Raising a lower bound with cutting planes, one fixed square at a time: 5 electrons in 4 orbitals of BN⁻ at 1.27 Å

BN⁻, with its nuclei 1.27 Å apart along z. We keep 5 electrons in 4 atom-centred combinations of ROHF/cc-pVTZ orbitals of the doublet, and freeze the other 8. They are 1 = sp(N), 2 = p(B), 3 = p(N), 4 = sp(B).

Let a_p and b_p remove an up and a down electron from orbital p, and E_pq = a_p†a_q + b_p†b_q. Then H = Σ h_pq E_pq + ½ Σ (pq|rs) (E_pq E_rs − δ_qr E_ps) is defined by these rounded integrals, with h_pq = h_qp and (pq|rs) = (qp|rs) = (rs|pq). Any others are set to zero. That can drop small repulsion integrals, apart from their mean field, which we add to h. With that and the rounding, this H is only a model of the active space. Energies are in millihartree.
h11 = −2155, h22 = −1242, h33 = −1963, h44 = −1313, h14 = 79, h23 = −110
(11|11) = 730, (11|22) = 284, (11|33) = 626, (11|44) = 240, (22|22) = 471, (22|33) = 334, (22|44) = 418, (33|33) = 713, (33|44) = 278, (44|44) = 500
(12|12) = 4, (13|13) = 80, (14|14) = 2, (23|23) = 8, (24|24) = 52, (34|34) = 7
(11|14) = −15, (11|23) = −23, (22|14) = 3, (22|23) = −9, (33|14) = −14, (33|23) = −18, (44|14) = 10, (44|23) = −18
(12|13) = −10, (12|24) = −5, (12|34) = 3, (13|24) = 6, (13|34) = −14, (24|34) = −10

E₀ is the lowest energy of this finite-basis H for 5 electrons with total spin 1/2. ⟨H⟩ is linear in the moments γ_pq = ⟨E_pq⟩ and Γ(pq|rs) = ⟨E_pq E_rs⟩ − δ_qr γ_ps, the spin-free one- and two-electron reduced density matrices (RDMs). As H is real, we can take the state to be real, with γ_pq = γ_qp and Γ(pq|rs) = Γ(rs|pq) = Γ(qp|sr). Minimizing ⟨H⟩ over all values of the moments that meet a chosen set of necessary conditions is a semidefinite program, and gives a lower bound (the variational 2-RDM method, or bootstrap).

Our operators are the excitations E_pq, the triplet excitations M_pq = √6 b_p†a_q, the singlet pairs S_pq = b_q a_p + b_p a_q, the triplet pairs T_pq = √6 a_q a_p, the hole pairs S† and T†, and c_p = √2 a_p and c†. The square roots only clear fractions. Averaging a state over all directions of its spin leaves γ and Γ unchanged, so we always do so, for trial states too. Then γ and Γ determine the averages of our operators' products. Normal ordering gives
⟨E_pq†E_rs⟩ = δ_pr γ_qs + Γ(qp|rs)
⟨M_pq†M_rs⟩ = 3δ_pr γ_qs − Γ(qp|rs) − 2Γ(qs|rp)
⟨S_pq†S_rs⟩ = Γ(pr|qs) + Γ(ps|qr)
⟨T_pq†T_rs⟩ = Γ(pr|qs) − Γ(ps|qr)
For holes, add 2δ_pq w_rs + 2δ_rs w_pq − δ_ps w_rq − δ_rq w_ps to each Γ(pq|rs), where w = δ − γ.

The N-representability conditions that we impose are:
- Sum rules, two for the number of electrons and one for the total spin: R = Σ γ_pp − 5, R_pq = Σ_r Γ(pq|rr) − 4γ_pq and V = Σ Γ(pq|qp) + 4 are zero.
- Box bounds: 0 ≤ γ_pp ≤ 2, 0 ≤ Γ(pp|qq) ≤ 4, and any other γ is within ±1 and Γ within ±2.
- ⟨A†A⟩ ≥ 0 for each single operator A above.
- The square O†O has ⟨O†O⟩ ≥ 0 for every real combination O of the operators in a chosen basis, so that their moment matrix ⟨A†B⟩ is positive semidefinite. It has a block for each type of operator, and the constant 1 counts as type E. Complete blocks give the P (S, T), Q (S†, T†) and G (E, M) conditions.

This H is small enough to diagonalize, so we do that first. To make a trial state, we take the main kets of the exact lowest state, and optimize and round their amplitudes. This trial state, which we don't normalize, gives an upper bound. In its kets, pq creates the singlet pair a_p†b_q† + a_q†b_p†, pp creates a_p†b_p†, and a lone p creates a_p†.
ψ = 50|11 23 4⟩ + 42|11 33 4⟩ + 25|11 22 4⟩ + 14|33 44 1⟩ + 9|23 44 1⟩ + 7|11 24 3⟩ − 3|22 33 4⟩ + 3|22 44 1⟩ − 2|22 33 1⟩
Its energy is U ≈ −5143.727, and its correlation energy, counted from the determinant of its most occupied natural orbitals, is 28. The orbitals hold 1.95, 0.82, 1.19 and 1.05 electrons, each rounded separately. By the gap we mean U minus the lower bound, and by a gain or loss a rise or fall of the lower bound. We also solve with complete blocks beforehand, and use that bound and E₀ to judge our progress and decide when to stop.

We start with these operators in the basis:
Complete blocks: S†, T†
The bound is then −5225.0.

Instead of enlarging the basis, we now add cutting planes: single conditions ⟨O†O⟩ ≥ 0, in which O has up to 4 terms with fixed coefficients. The most violated cut on a few operators is the lowest eigenvector of their moment matrix at the minimizer. We also try 1 − θ times that matrix plus θ times the trial state's, which favours an O that nearly annihilates ψ. The eigenvectors are scaled and rounded to integers.

If the square averages to −v at the minimizer and to s in ψ, then moving the minimizer a fraction v/(v + s) of the way to ψ satisfies the cut. So its gain has the ceiling gap × v/(v + s). At each step we search all the operators, in the basis or not, for small sets that give a violated cut, and shortlist up to ten by cheap estimates that use ψ. We make their cuts for θ = 0, 0.5, 0.8 and 0.95, and discard any that the minimizer satisfies. We try the rest by solving again, and keep the best. Those that we show or work through are picked afterwards: the winner, and a random sample that favours cuts from the same set. Choices are made before rounding, and ties or very near ties are broken arbitrarily. Gains, losses and computed bounds follow from the rounded gaps, so a very small gain or loss shows as zero. Moments, matrix entries, weights and other diagnostics are each rounded from unrounded values, so they can disagree in the last digits, or show as zero when small. Numbers are computed in floating point unless they are called proved. Proved bounds are rounded outwards, and the windows between them come from the printed numbers, as do percentages. By the minimizer we mean the optimal moments, taken near their analytic centre if they aren't unique.

Steps 1 to 7, showing only what we keep:
step | gap | θ | O | ⟨O†O⟩ | in ψ | ceiling | gain
1 | 81.3 | 0.95 | 4 M23 − 3 M22 + 2 M32 | −56 | 1.5 | 79 | 42.1
2 | 39.2 | 0.5 | 4 M23 − 3 M22 | −6.3 | 2.0 | 30 | 8.5
3 | 30.7 | 0 | 4 S22 − 3 S23 + 2 S33 + 2 S44 | −8.6 | 1.8 | 25.4 | 3.6
4 | 27.12 | 0.8 | 11 M12 − 2 M42 − M34 | −8.1 | 1.4 | 23.1 | 2.37
5 | 24.75 | 0.95 | 5 E42 − 3 E43 | −2.2 | 0.78 | 18.3 | 0.66
6 | 24.09 | 0.8 | 9 S33 − 8 S23 | −16 | 2.5 | 20.8 | 1.10
7 | 22.99 | 0.8 | 9 E22 + 7 E32 − 6 E11 − 2 E33 | −14 | 5.1 | 16.9 | 4.32

The dual solution is a certificate: it writes ⟨H⟩ as the bound plus nonnegative terms, such as weighted squares. A term's slack is its value in ψ, so the slacks add up to the gap and show where the bound, or ψ, falls short. In a tight certificate, an operator's square can therefore have a large weight only if the operator nearly annihilates ψ. A certificate's split into squares isn't unique, so squares that we quote in different places can come from different splits.

Step 8. The gap is 18.67. We try 19 cuts, and show 7.
Terms with most slack, taking at most one from each block: the square of T12† + 0.75 T24† + 0.3 T34† + 0.2 T13† with weight 21 has 4.4; the square of M23 − 0.75 M22 with weight 18 has 2.2; the square of E22 + 0.78 E32 − 0.67 E11 − 0.22 E33 with weight 32 has 2.0.
The minimizer has Γ(34|43) = −0.63 (−0.49 in ψ; coefficient 7 in ⟨H⟩, counting every term with this moment) and γ33 = 1.05 (1.19 in ψ). For A = E12, B = E42 and C = E43,
⟨A†A⟩ = γ22 + Γ(12|21) = 0
⟨A†B⟩ = Γ(12|24) = 0.0192, ⟨B†B⟩ = γ22 + Γ(24|42) = 0.283
⟨A†C⟩ = Γ(12|34) = 0.070, ⟨B†C⟩ = γ23 + Γ(24|43) = 0.362, ⟨C†C⟩ = γ33 + Γ(34|43) = 0.42
In ψ, these entries are 0.01563; 0.055, 0.27; 0.0766, 0.410, 0.702.
θ | O | ⟨O†O⟩ | in ψ | ceiling | gain
0 | A + B − C | −0.12 | 0.12 | 9.3 | 1.38
0.5 | 2A + B − C | −0.22 | 0.13 | 11.7 | 1.01
0.8 | 8A − C | −0.70 | 0.48 | 11.1 | 0.36
0.95 | 9 E13 − 5 E42 + E43 | −1.4 | 0.34 | 15.0 | 0.33
0.95 | 5 M32 + 3 M23 | −5.8 | 1.3 | 15.3 | 0.30
0.5 | 4 M32 + M23 − M33 | −4.2 | 0.59 | 16.4 | 0.32
0.95 | 5 S22 − 3 S33 | −8.4 | 0.65 | 17.3 | 0.21
We keep the square of E12 + E42 − E43. The operator E43 − 1.2 E42 takes an electron from the antibonding combination of p(N) and p(B), φ3 − 1.2φ2 (where φ_p is orbital p), which holds only 0.07 electrons. So its square averages to only 0.11 in ψ, against 0.70 for E43 alone.

Step 9. The gap is 17.29. We try 13 cuts, and show 7.
Slack in each block or other part of the certificate, leaving out any that rounds to zero: box bounds 0.2, single operators 0.2, cuts 9.5, S† 4.5, T† 2.9.
The minimizer has Γ(23|33) = 0.42 (0.58 in ψ; coefficient −36 in ⟨H⟩). For A = M32, B = M23 and C = M33,
⟨A†A⟩ = 3γ22 − 2Γ(22|33) − Γ(23|32) = 0.266
⟨A†B⟩ = −3Γ(23|23) = −0.75, ⟨B†B⟩ = 3γ33 − 2Γ(22|33) − Γ(23|32) = 0.95
⟨A†C⟩ = 3γ23 − 3Γ(23|33) = 1.17, ⟨B†C⟩ = −3Γ(23|33) = −1.25, ⟨C†C⟩ = 3γ33 − 3Γ(33|33) = 2.41
In ψ, these entries are 0.551; −0.914, 1.66; 0.996, −1.74, 1.91.
θ | O | ⟨O†O⟩ | in ψ | ceiling | gain
0 | 3A + B − C | −3.3 | 0.55 | 14.8 | 0.67
0.5 | 4A + B − C | −5.2 | 0.59 | 15.5 | 0.74
0.8 | 6A − 2C + B | −12 | 1.2 | 15.7 | 0.74
0.95 | 2A − C | −1.2 | 0.13 | 15.6 | 0.72
0.95 | 5 M32 + 3 M23 | −7.3 | 1.3 | 14.7 | 0.71
0 | 3 S22 − S23 | −2.3 | 0.52 | 14.1 | 0.52
0.8 | 5 S22 − 3 S33 | −11 | 0.7 | 16.3 | 0.66
We keep the square of 6 M32 − 2 M33 + M23. The operator M32 − 0.8 M33 takes an electron from the antibonding combination of p(B) and p(N), φ2 − 0.8φ3, which holds only 0.07 electrons. So its square averages to only 0.18 in ψ, against 0.55 for M32 alone.

Step 10. The gap is 16.55. We try 16 cuts, and show 5.
The minimizer has Γ(33|33) = 0.48 (0.55 in ψ) and Γ(24|34) = 0.06 (0.01 in ψ; coefficient −20 in ⟨H⟩). For A = S23, B = S33, C = S22 and D = S44,
⟨A†A⟩ = Γ(22|33) + Γ(23|32) = 1.319
⟨A†B⟩ = 2Γ(23|33) = 1.127, ⟨B†B⟩ = 2Γ(33|33) = 0.962
⟨A†C⟩ = 2Γ(22|23) = 0.645, ⟨B†C⟩ = 2Γ(23|23) = 0.565, ⟨C†C⟩ = 2Γ(22|22) = 0.371
⟨A†D⟩ = 2Γ(24|34) = 0.119, ⟨B†D⟩ = 2Γ(34|34) = −0.059, ⟨C†D⟩ = 2Γ(24|24) = −0.113, ⟨D†D⟩ = 2Γ(44|44) = 0.50
In ψ, these entries are 1.2556; 1.1603, 1.101; 0.6639, 0.6095, 0.361; 0.010, −0.003, −0.016, 0.205.
θ | O | ⟨O†O⟩ | in ψ | ceiling | gain
0 | 3A − 3B − C − D | −0.66 | 0.45 | 9.8 | 1.28
0.5 | 5A − 4B − 3C − 2D | −1.8 | 0.93 | 10.9 | 0.92
0.8 | 7A − 6C − 4B − 2D | −1.8 | 0.76 | 11.6 | 0.43
0 | 8 E14 + 3 E11 − 3 E22 − E44 | −1.8 | 2.1 | 7.6 | 0.80
0.5 | 2 E14 + 2 E33 − E32 − E44 | −0.24 | 0.21 | 8.8 | 0.50
We keep the square of 3 S23 − 3 S33 − S22 − S44. The operator S22 − 0.8 S23 takes an electron from the antibonding combination of p(B) and p(N), φ2 − 0.8φ3, which holds only 0.07 electrons. So its square averages to only 0.10 in ψ, against 0.36 for S22 alone.

Step 11. The gap is 15.27. We try 13 cuts, and show 6.
The minimizer has γ33 = 1.158 (1.187 in ψ) and Γ(22|23) = 0.316 (0.332 in ψ; coefficient −18 in ⟨H⟩). For A = M23, B = M22 and C = M44,
⟨A†A⟩ = 3γ33 − 2Γ(22|33) − Γ(23|32) = 1.480
⟨A†B⟩ = 3γ23 − 3Γ(22|23) = 1.714, ⟨B†B⟩ = 3γ22 − 3Γ(22|22) = 1.940
⟨A†C⟩ = −Γ(23|44) − 2Γ(24|43) = 0.01, ⟨B†C⟩ = −Γ(22|44) − 2Γ(24|42) = 0.25, ⟨C†C⟩ = 3γ44 − 3Γ(44|44) = 2.63
In ψ, these entries are 1.661; 1.7405, 1.909; 0.05, 0.25, 2.84.
θ | O | ⟨O†O⟩ | in ψ | ceiling | gain
0 | 9A − 8B + C | −4.0 | 5.8 | 6.2 | 0.24
0.5 | 10A − 9B + C | −5.1 | 6.8 | 6.5 | 0.23
0.8 | 11A − 10B + C | −6.2 | 7.9 | 6.7 | 0.21
0 | 10 E14 − 4 E22 + 3 E11 | −1.9 | 3.1 | 5.8 | 0.44
0 | 4 E33 + 3 E14 − 2 E32 − 2 E44 | −1.1 | 0.90 | 8.4 | 1.15
0.8 | 11 M22 − 11 M23 + M33 − M44 | −7.9 | 8.9 | 7.2 | 0.24
We keep the square of 4 E33 + 3 E14 − 2 E32 − 2 E44. The operator E32 − 0.8 E33 takes an electron from the antibonding combination of p(B) and p(N), φ2 − 0.8φ3, which holds only 0.07 electrons. So its square averages to only 0.15 in ψ, against 1.4 for E32 alone.

Step 12. The gap is 14.12. We try 21 cuts, and show 8.
The minimizer has Γ(33|44) = 1.33 (1.26 in ψ) and Γ(33|33) = 0.47 (0.55 in ψ). For A = E33, B = E32, C = E44 and D = E23,
⟨A†A⟩ = γ33 + Γ(33|33) = 1.621
⟨A†B⟩ = γ23 + Γ(23|33) = 1.454, ⟨B†B⟩ = γ22 + Γ(23|32) = 1.468
⟨A†C⟩ = Γ(33|44) = 1.3296, ⟨B†C⟩ = Γ(23|44) = 0.9644, ⟨C†C⟩ = γ44 + Γ(44|44) = 1.353
⟨A†D⟩ = Γ(23|33) = 0.557, ⟨B†D⟩ = Γ(23|23) = 0.290, ⟨C†D⟩ = Γ(23|44) = 0.964, ⟨D†D⟩ = γ33 + Γ(23|32) = 1.78
In ψ, these entries are 1.737; 1.492, 1.429; 1.2630, 0.955, 1.153; 0.580, 0.305, 0.955, 1.80.
θ | O | ⟨O†O⟩ | in ψ | ceiling | gain
0 | 8A − 5B − 5C + D | −2.0 | 1.5 | 8.1 | 0.67
0.5 | 7A − 5C − 4B + D | −1.6 | 1.0 | 8.7 | 0.54
0.8 | 12A − 9C − 7B + 2D | −4.0 | 2.5 | 8.7 | 0.33
0.95 | 13A − 11C − 7B + 3D | −3.1 | 3.0 | 7.2 | 0.10
0 | 6 M12 − 3 M13 − 2 M34 | −2.2 | 3.5 | 5.4 | 0.14
0 | 7 M23 − 6 M22 + M14 | −1.9 | 3.6 | 4.9 | 0.29
0.5 | 10 M23 − 9 M22 + M44 | −5.0 | 6.8 | 6.0 | 0.41
0.5 | 7 S33 − 6 S23 − S14 | −2.9 | 2.1 | 8.2 | 0.22
We keep the square of 8 E33 − 5 E32 − 5 E44 + E23. The operator E33 − 1.2 E32 takes an electron from the antibonding combination of p(N) and p(B), φ3 − 1.2φ2, which holds only 0.07 electrons. So its square averages to only 0.21 in ψ, against 1.7 for E33 alone.

Step 13. The gap is 13.45. We try 17 cuts, and show 5.
Terms with most slack: the square of E22 + 0.78 E32 − 0.67 E11 − 0.22 E33 with weight 31 has 1.9; the square of S24† + 0.5 S34† − 0.48 S12† + 0.46 S13† with weight 41 has 1.9; the square of E42 − 0.6 E43 with weight 39 has 1.2.
The minimizer has Γ(12|24) = 0 (0.05 in ψ; coefficient −10 in ⟨H⟩) and Γ(12|21) = −0.85 (−0.80 in ψ; coefficient 4 in ⟨H⟩). For A = E12, B = E42 and C = E43,
⟨A†A⟩ = γ22 + Γ(12|21) = 0.00195
⟨A†B⟩ = Γ(12|24) = 0, ⟨B†B⟩ = γ22 + Γ(24|42) = 0.227
⟨A†C⟩ = Γ(12|34) = 0.0655, ⟨B†C⟩ = γ23 + Γ(24|43) = 0.40, ⟨C†C⟩ = γ33 + Γ(34|43) = 0.70
In ψ, these entries are 0.01563; 0.055, 0.27; 0.0766, 0.41, 0.702.
θ | O | ⟨O†O⟩ | in ψ | ceiling | gain
0 | 4A + 3B − 2C | −1.0 | 0.66 | 8.1 | 0.62
0.5 | 5A + 3B − 2C | −1.2 | 0.83 | 8.0 | 0.55
0.8 | 8A − C | −0.22 | 0.48 | 4.2 | 0.02
0.95 | 9 M23 − 8 M22 + 3 M14 | −4.7 | 5.8 | 6.0 | 0.43
0 | 7 S24 − 4 S34 | −0.52 | 1.5 | 3.5 | 0.36
We keep the square of 4 E12 + 3 E42 − 2 E43. Since E12 puts an electron into the nearly full sp(N), it nearly annihilates ψ, and its square averages to only 0.016 there.

Step 14. The gap is 12.83. We try 16 cuts, and show 6.
Slack by part: cuts 8.6, S† 3.0, T† 1.2.
The minimizer has Γ(22|33) = 0.69 (0.64 in ψ) and Γ(23|33) = 0.553 (0.580 in ψ; coefficient −36 in ⟨H⟩). For A = M32, B = M33 and C = M14,
⟨A†A⟩ = 3γ22 − 2Γ(22|33) − Γ(23|32) = 0.549
⟨A†B⟩ = 3γ23 − 3Γ(23|33) = 1.0465, ⟨B†B⟩ = 3γ33 − 3Γ(33|33) = 2.002
⟨A†C⟩ = −2Γ(13|24) − Γ(14|23) = 0.0823, ⟨B†C⟩ = −2Γ(13|34) − Γ(14|33) = −0.056, ⟨C†C⟩ = 3γ44 − 2Γ(11|44) − Γ(14|41) = 0.238
In ψ, these entries are 0.5513; 0.996, 1.909; 0.041, −0.026, 0.157.
θ | O | ⟨O†O⟩ | in ψ | ceiling | gain
0 | 6A − 3B − 2C | −1.6 | 0.50 | 9.8 | 1.09
0.5 | 8A − 4B − 3C | −3.0 | 0.90 | 9.9 | 0.95
0.8 | 11A − 6B − 4C | −5.8 | 1.6 | 10.1 | 0.92
0.5 | 10 E14 − 6 E22 + 5 E11 − 3 E32 | −2.9 | 1.6 | 8.3 | 0.11
0.95 | 14 M14 − 9 M32 − 5 M23 − 3 M44 | −11 | 2.7 | 10.3 | 0.31
0 | 6 M23 + 4 M32 − 3 M22 | −1.7 | 3.2 | 4.5 | 0.31
We keep the square of 6 M32 − 3 M33 − 2 M14. To see why M32 and M33 go together, note that M32|11 22 4⟩ = M33|11 23 4⟩. These kets have amplitudes 25 and 50 in ψ, so they cancel in M32 − 0.5 M33. Its square averages to 0.033 in ψ, against 0.55 for M32 alone.

Step 15. The gap is 11.74. We try 17 cuts, and show 5.
The minimizer has Γ(24|43) = −0.481 (−0.502 in ψ; coefficient −20 in ⟨H⟩) and Γ(34|43) = −0.55 (−0.49 in ψ; coefficient 7 in ⟨H⟩). For A = E42, B = E43, C = E24 and D = E31,
⟨A†A⟩ = γ22 + Γ(24|42) = 0.2846
⟨A†B⟩ = γ23 + Γ(24|43) = 0.4126, ⟨B†B⟩ = γ33 + Γ(34|43) = 0.585
⟨A†C⟩ = Γ(24|24) = −0.053, ⟨B†C⟩ = Γ(24|34) = 0.04, ⟨C†C⟩ = γ44 + Γ(24|42) = 0.58
⟨A†D⟩ = Γ(13|42) = −0.085, ⟨B†D⟩ = Γ(13|43) = 0.054, ⟨C†D⟩ = Γ(13|24) = 0.16, ⟨D†D⟩ = γ11 + Γ(13|31) = 0.86
In ψ, these entries are 0.2704; 0.4098, 0.702; −0.008, 0.005, 0.50; −0.014, 0.01, 0.10, 0.80.
θ | O | ⟨O†O⟩ | in ψ | ceiling | gain
0 | 7A − 5B + C + D | −1.4 | 3.2 | 3.6 | 0.25
0.5 | 11A − 7B + C + D | −3.0 | 4.8 | 4.5 | 0.31
0.8 | 13A − 8B + D | −2.5 | 5.7 | 3.6 | 0.15
0.5 | 9 E42 − 6 E43 + E31 | −1.8 | 3.4 | 4.1 | 0.20
0.95 | 5 S24 − 3 S34 | −0.34 | 0.79 | 3.5 | 0.14
We keep the square of 11 E42 − 7 E43 + E24 + E31.

Step 16. The gap is 11.43. We try 17 cuts, and show 7.
The minimizer has γ33 = 1.13 (1.19 in ψ). For A = M23, B = M22 and C = M44,
⟨A†A⟩ = 3γ33 − 2Γ(22|33) − Γ(23|32) = 1.448
⟨A†B⟩ = 3γ23 − 3Γ(22|23) = 1.691, ⟨B†B⟩ = 3γ22 − 3Γ(22|22) = 1.935
⟨A†C⟩ = −Γ(23|44) − 2Γ(24|43) = 0.014, ⟨B†C⟩ = −Γ(22|44) − 2Γ(24|42) = 0.236, ⟨C†C⟩ = 3γ44 − 3Γ(44|44) = 2.60
In ψ, these entries are 1.661; 1.7405, 1.909; 0.05, 0.25, 2.84.
θ | O | ⟨O†O⟩ | in ψ | ceiling | gain
0 | 13A − 11B + C | −7.0 | 13 | 4.0 | 0.32
0.5 | 10A − 9B + C | −4.2 | 6.8 | 4.4 | 0.38
0.8 | 11A − 10B + C | −5.1 | 7.9 | 4.5 | 0.38
0 | 2 E12 − 2 E13 + 2 E42 − E43 | −0.18 | 0.13 | 6.6 | 0.41
0.5 | 17 M12 − 3 M42 − 2 M34 + M31 | −5.2 | 3.3 | 7.0 | 0.41
0.5 | 8 M23 − 7 M22 | −1.9 | 4.9 | 3.2 | 0.21
0 | 3 M22 − 3 M23 − 3 M32 + 2 M33 | −1.2 | 1.4 | 5.3 | 0.35
We keep the square of 2 E12 − 2 E13 + 2 E42 − E43. Since E13 puts an electron into the nearly full sp(N), it nearly annihilates ψ, and its square averages to only 0.042 there.

Step 17. The gap is 11.02. We try 17 cuts, and show 5.
The minimizer has Γ(11|22) = 1.66 (1.60 in ψ) and Γ(11|23) = 1.73 (1.78 in ψ; coefficient −46 in ⟨H⟩). For A = M12, B = M13, C = M34 and D = M31,
⟨A†A⟩ = 3γ22 − 2Γ(11|22) − Γ(12|21) = 0.0748
⟨A†B⟩ = 3γ23 − 2Γ(11|23) − Γ(12|31) = 0.0804, ⟨B†B⟩ = 3γ33 − 2Γ(11|33) − Γ(13|31) = 0.233
⟨A†C⟩ = −Γ(12|43) − 2Γ(13|42) = 0.262, ⟨B†C⟩ = −3Γ(13|43) = −0.159, ⟨C†C⟩ = 3γ44 − 2Γ(33|44) − Γ(34|43) = 1.294
⟨A†D⟩ = −3Γ(12|13) = −0.177, ⟨B†D⟩ = −3Γ(13|13) = 0.097, ⟨C†D⟩ = 3γ14 − Γ(13|34) − 2Γ(14|33) = −0.22, ⟨D†D⟩ = 3γ11 − 2Γ(11|33) − Γ(13|31) = 2.61
In ψ, these entries are 0.0469; 0.064, 0.125; 0.047, −0.025, 1.11; −0.117, 0.063, −0.22, 2.40.
θ | O | ⟨O†O⟩ | in ψ | ceiling | gain
0 | 12A − 6B − 3C + D | −6.8 | 7.9 | 5.1 | 0.13
0.5 | 12A − 6B − 2C + D | −5.6 | 3.3 | 6.9 | 0.31
0.8 | 19A − 10B − 2C + D | −6.5 | 2.6 | 7.9 | 0.27
0.8 | 6 E22 + 4 E32 + 4 E44 − 13 | −1.3 | 1.5 | 5.1 | 0.19
0 | 5 M23 + 4 M32 − 3 M22 − M33 | −1.9 | 2.8 | 4.5 | 0.22
We keep the square of 12 M12 − 6 M13 − 2 M34 + M31.

Step 18. The gap is 10.71. We try 15 cuts, and show 7.
The minimizer has Γ(23|33) = 0.550 (0.580 in ψ; coefficient −36 in ⟨H⟩) and γ33 = 1.15 (1.19 in ψ). For A = M22, B = M23, C = M32 and D = M33,
⟨A†A⟩ = 3γ22 − 3Γ(22|22) = 1.934
⟨A†B⟩ = 3γ23 − 3Γ(22|23) = 1.703, ⟨B†B⟩ = 3γ33 − 2Γ(22|33) − Γ(23|32) = 1.494
⟨A†C⟩ = −3Γ(22|23) = −1.019, ⟨B†C⟩ = −3Γ(23|23) = −0.943, ⟨C†C⟩ = 3γ22 − 2Γ(22|33) − Γ(23|32) = 0.609
⟨A†D⟩ = −Γ(22|33) − 2Γ(23|32) = −1.932, ⟨B†D⟩ = −3Γ(23|33) = −1.649, ⟨C†D⟩ = 3γ23 − 3Γ(23|33) = 1.073, ⟨D†D⟩ = 3γ33 − 3Γ(33|33) = 1.954
In ψ, these entries are 1.91; 1.740, 1.66; −0.996, −0.914, 0.5513; −1.868, −1.740, 0.996, 1.909.
θ | O | ⟨O†O⟩ | in ψ | ceiling | gain
0 | 3A − 3B − 3C + 2D | −1.4 | 1.4 | 5.4 | 0.26
0.5 | 5A − 5C − 4B + 4D | −3.6 | 3.4 | 5.5 | 0.27
0.8 | 9C − 6D − 3A + 2B | −2.2 | 4.2 | 3.7 | 0.08
0.8 | 11 E14 + 3 E11 − 3 E22 − E32 | −0.41 | 0.56 | 4.5 | 0.00
0 | 6 E42 − 4 E43 + 3 E12 + E24 | −0.36 | 2.0 | 1.63 | 0.07
0.5 | 5 M23 − 3 M22 + 3 M32 | −0.82 | 2.0 | 3.1 | 0.11
0.5 | 7 S22 + 5 S44 − 4 S23 + 2 S14 | −3.8 | 1.4 | 7.8 | 0.05
We keep the square of 5 M22 − 5 M32 − 4 M23 + 4 M33. The sum M22 + M33 is √6 times the spin-lowering operator of p(B) and p(N) together, whose spins largely cancel: its square averages to 0.082 in ψ, against 1.9 for M33 alone.

Steps 19 to 24, showing only what we keep:
step | gap | θ | O | ⟨O†O⟩ | in ψ | ceiling | gain
19 | 10.44 | 0 | 18 E22 − 10 E11 + 9 E32 − 4 E23 | −4.3 | 3.1 | 6.1 | 0.12
20 | 10.32 | 0.5 | 10 M23 − 8 M22 + 2 M32 + M44 | −4.8 | 7.3 | 4.1 | 0.20
21 | 10.12 | 0.5 | 21 S22 − 11 S23 + 6 S44 + S11 | −8.7 | 5.7 | 6.1 | 0.19
22 | 9.93 | 0 | 11 M12 − 5 M34 − 2 M24 − 2 M42 | −4.1 | 6.1 | 4.0 | 0.10
23 | 9.83 | 0 | 7 E42 + 6 E12 − 5 E13 − 3 E43 | −0.58 | 2.0 | 2.21 | 0.14
24 | 9.69 | 0 | 20 M12 − 4 M42 − 3 M34 + M31 | −3.4 | 7.6 | 3.0 | 0.12

With 24 cuts, the bound is −5153.30 and the gap is 9.57. We stop here to keep the program small. These are the cuts' weights in the final certificate, and what each is now worth:
step | gain when added | weight now | loss if removed now
1 | 42.1 | 0 | 0.00
2 | 8.5 | 0 | 0.00
3 | 3.6 | 0 | 0.00
4 | 2.37 | 0 | 0.00
5 | 0.66 | 0 | 0.00
6 | 1.10 | 0 | 0.00
7 | 4.32 | 0.023 | 0.01
8 | 1.38 | 0 | 0.00
9 | 0.74 | 0 | 0.00
10 | 1.28 | 1.3 | 0.30
11 | 1.15 | 1.1 | 0.42
12 | 0.67 | 1.3 | 2.02
13 | 0.62 | 0 | 0.00
14 | 1.09 | 1.2 | 1.52
15 | 0.31 | 0.10 | 0.19
16 | 0.41 | 0.41 | 0.02
17 | 0.31 | 0 | 0.00
18 | 0.27 | 0 | 0.00
19 | 0.12 | 0.027 | 0.05
20 | 0.20 | 0.18 | 0.62
21 | 0.19 | 0.038 | 0.34
22 | 0.10 | 0.026 | 0.01
23 | 0.14 | 0.28 | 0.12
24 | 0.12 | 0.061 | 0.12
Putting the cuts' terms into the basis instead (30 more operators), so that the solver can choose the coefficients, leaves a gap of 3.64.

For comparison, we can always take the most violated cut that we find, with θ = 0. To offset the factors √6, we divide the violations in blocks M, T and T† by 3 before comparing them. That gives these cuts and gaps: 2 S33 − S22 − S23 → 43.9; S24 − S34 → 35.1; 2 S23 − 2 S33 − S44 → 30.6; 4 E42 − 3 E43 − E21 → 26.50; 5 S22 − 2 S23 + 2 S44 + S14 → 25.56; 3 E12 + 3 E42 − 2 E43 → 24.13; 5 E33 − 3 E32 − 3 E44 → 22.74; 3 M23 − 2 M22 + 2 M32 → 19.35; 6 S22 − 3 S23 − S14 → 19.19; 4 S23 − 3 S22 − 3 S33 − 2 S44 → 18.81. After as many cuts, the search above had 15.27.

Completing every block, which gives all of P, Q and G, would leave a gap of 2.649. Adding the T1 and T2 conditions as well, ⟨O†O + OO†⟩ ≥ 0 for every cubic O, would leave 0.192.

For a proof in whole numbers, we take the conditions that we chose, and leave out operators or split blocks wherever that loses little. We then search for whole numbers near their sum-of-squares certificate for 400⟨H⟩, by lattice reduction and simulated annealing, having found nothing good enough for 2⟨H⟩, 4⟨H⟩, 10⟨H⟩, 20⟨H⟩, 40⟨H⟩ or 100⟨H⟩. Each Gram matrix Z below is given by its lower triangle. It is positive semidefinite, since in Gaussian elimination every pivot is positive, and so Σ Z_AB ⟨A†B⟩ ≥ 0.

S11†: 63358
S33†: 8000 11550
S23†: −871 9127 8222
S44†: 26 700 561 4265
S14†: −8566 −2639 −1045 −2531 3089
S22†: −209 4913 4503 1293 −1000 2841
Pivots: 63358, 10540, 115, 4198, 43, 2.5

S13†: 87569
S12†: 7113 22391
S24†: 1635 −11621 10766
S34†: −10737 −2741 4095 3934
Pivots: 87569, 21813, 4402, 0.84

T13†: 55697
T12†: 7663 11365
T34†: 7975 −168 1414
T24†: 1635 2631 74 767
Pivots: 55697, 10311, 117, 1.2

T14†: 1080
T23†: 409 207
Pivots: 1080, 52

Single squares, with |O|² = O†O: 345|4 E33 + 3 E14 − 2 E32 − 2 E44|² + 613|8 E33 − 5 E32 − 5 E44 + E23|² + 46|11 E42 − 7 E43 + E24 + E31|² + 115|7 E42 + 6 E12 − 5 E13 − 3 E43|² + 387|6 M32 − 3 M33 − 2 M14|² + 86|10 M23 − 8 M22 + 2 M32 + M44|² + 27|20 M12 − 4 M42 − 3 M34 + M31|² + 29|21 S22 − 11 S23 + 6 S44 + S11|²
Sum rules: −208783 R + 20609 R11 + 22264 R14 + 80835 R22 − 47952 R23 + 86579 R33 + 74318 R44 − 1383 V
Subtract the averages of all these from 400⟨H⟩. For example, these coefficients of 400⟨H⟩ split as follows:
γ14: 63200 = −486 (single squares) + 89104 (S†) + 63636 (T†) − 89056 (sum rules) + 2 (remainder)
γ23: −88000 = −156450 (single squares) − 76936 (S†) − 46422 (T†) + 191808 (sum rules)
Γ(11|23): −18400 = 14226 (S†) + 15326 (T†) − 47952 (sum rules)
Γ(13|31): 32000 = 2894 (single squares) + 87569 (S†) − 55697 (T†) − 2766 (sum rules)
Γ(23|44): −14400 = 25216 (single squares) + 8190 (S†) + 148 (T†) − 47952 (sum rules) − 2 (remainder)
The remainder is −2061561 − γ11 + 2γ14 + γ22 − 2Γ(14|23) + 2Γ(22|44) − 2Γ(23|23) − 2Γ(23|44) + Γ(33|33) + Γ(33|44), which by the box bounds is at least −2061577.
So E₀ ≥ −2061577/400. The computed bound was −5153.30, so this shorter proof gives up 0.64.

With the trial state, we have proved −5153.95 ≤ E₀ ≤ −5143.72, a window of 10.23, or 37% of ψ's correlation energy. Our earlier diagonalization gave E₀ ≈ −5143.84, so the lower bound is off by 10.11 and the upper by 0.12.